Borromean windows of AABB and its parts, in Gaussian wells

Particles move in the three-dimensional continuum at zero total momentum, with H = Σkᵢpᵢ² + gΣxᵢⱼ v(rᵢⱼ), p = −i∇ and v(r) = −exp(−r²). Here k = ħ²/2m is 1/2 for A and 1 for B, and x is 0.33 for AA, 1 for AB and 0 for BB. Like particles are bosons. For AAB, ABB and AABB, numbered as written, bound the critical g above which H has negative spectrum. Which can be bound while none of their parts is?

Bounds are rounded outwards (lower ones down, upper ones up), which can only narrow a proved window. The table's ratios come from the printed bounds, and are also rounded outwards.

Counting nodes at zero energy shows that p² + gv first binds at g₀ ∈ [2.684, 2.6841]. So a pair binds at g₀(kᵢ + kⱼ)/x, which is in [8.133, 8.134] for AA and [4.026, 4.027] for AB.
If the kinetic energy T is at least Σaᵢⱼpᵢⱼ², with each pᵢⱼ conjugate to rᵢⱼ, then H ≥ 0 for g ≤ g₀ min(a/x). The naive shares (kᵢ + kⱼ)/(number of bodies − 1) drop each pair's overall motion, and Hall and Post's (kᵢ + kⱼ)(mᵢ + mⱼ)/Σm do not. Better still, take a simplex with squared edges Dᵢⱼ, put (Dⱼₗ − Dᵢₗ)/2Dᵢⱼ of each spectator's pₗ into pᵢⱼ, match T whenever pᵢ = −pⱼ and the rest vanish, and tune D until a is nearly proportional to x. Shares and their equations are exact rationals, used unrounded, and decimals of a/x are rounded down. In the other direction, a trial state has negative energy above g = ⟨T⟩/⟨−Σxv⟩.

AAB. For AA and AB, the naive a/x = (50/33, 3/4) gives 2.013, and Hall and Post's (80/33, 9/10) gives 2.415. Edges D₁₂ = 24 and D₁₃ = 23 give p₁₂ = (p₁ − p₂)/2 and p₁₃ = (p₁ − p₃)/2 − (1/46)p₂. Matching needs
a₁₂ + 0.5444 a₁₃ ≈ 1
(1/4) a₁₂ + 1.2287 a₁₃ ≈ 1.5
so T ≈ 0.3772 p₁₂² + 1.144 (p₁₃² + p₂₃²). Now a/x ≥ (1.142, 1.144), and nothing binds up to 3.065. A Gaussian with ⟨r²⟩ ≈ (3.11, 2.98) has ⟨T⟩ ≤ 1.999 and ⟨Σxv⟩ ≤ −0.4483, so its energy is negative from g = 4.460.

ABB. For AB, the naive a/x = 3/4 gives 2.013, and Hall and Post's 9/8 gives 3.019. Edges D₁₂ = 26 and D₂₃ = 43 give p₁₂ = (p₁ − p₂)/2 + (17/52)p₃ and p₂₃ = (p₂ − p₃)/2. Matching needs
1.0300 a₁₂ + (1/4) a₂₃ ≈ 1.5
1.3676 a₁₂ + a₂₃ ≈ 2
so T ≈ 1.453 (p₁₂² + p₁₃²) + 0.01236 p₂₃². Now a/x ≥ 1.453, and nothing binds up to 3.899. A Gaussian with ⟨r²⟩ ≈ (3.00, 4.97) has ⟨T⟩ ≤ 2.186 and ⟨Σxv⟩ ≤ −0.3849, so its energy is negative from g = 5.680.

AABB. For AA and AB, the naive a/x = (1.010, 1/2) gives 1.342, and Hall and Post's (2.020, 3/4) gives 2.013. Edges D₁₂ = 53, D₁₃ = 64 and D₃₄ = 91 give p₁₂ = (p₁ − p₂)/2, p₁₃ = (p₁ − p₃)/2 + (11/128)p₂ + (27/128)p₄ and p₃₄ = (p₃ − p₄)/2. Matching needs
a₁₂ + 0.6858 a₁₃ ≈ 1
(1/4) a₁₂ + 1.4425 a₁₃ + (1/4) a₃₄ ≈ 1.5
2.0217 a₁₃ + a₃₄ ≈ 2
so T ≈ 0.3282 p₁₂² + 0.9796 (p₁₃² + p₁₄² + p₂₃² + p₂₄²) + 0.01953 p₃₄². Now a/x ≥ (0.9945, 48/49), and nothing binds up to 2.629. A Gaussian with ⟨r²⟩ ≈ (2.55, 3.05, 4.33) has ⟨T⟩ ≤ 3.191 and ⟨Σxv⟩ ≤ −0.8316, so its energy is negative from g = 3.838.

Sums of correlated Gaussians (their number and time in brackets) give upper bounds. The last column is the critical g relative to the g at which one of the cluster's pairs first binds, so it is at most 1.
cluster | critical g ≥ | ≤, small basis | ≤, large basis | ratio
AAB | 3.065 | 3.622 (8, 0.1 s) | 3.605 (32, 1.3 s) | [0.761, 0.896]
ABB | 3.899 | 4.041 (8, 0.2 s) | 4.026 (32, 1.2 s) | [0.968, 1.000]
AABB | 2.629 | 3.237 (10, 0.4 s) | 3.228 (48, 11 s) | [0.652, 0.802]
AAB is bound with no bound part for 3.605 < g ≤ 4.026. For ABB no window below the pair's 4.026 is proved. AABB has negative spectrum before any pair does, but AAB is only excluded up to 3.065, so which of them binds first is undecided.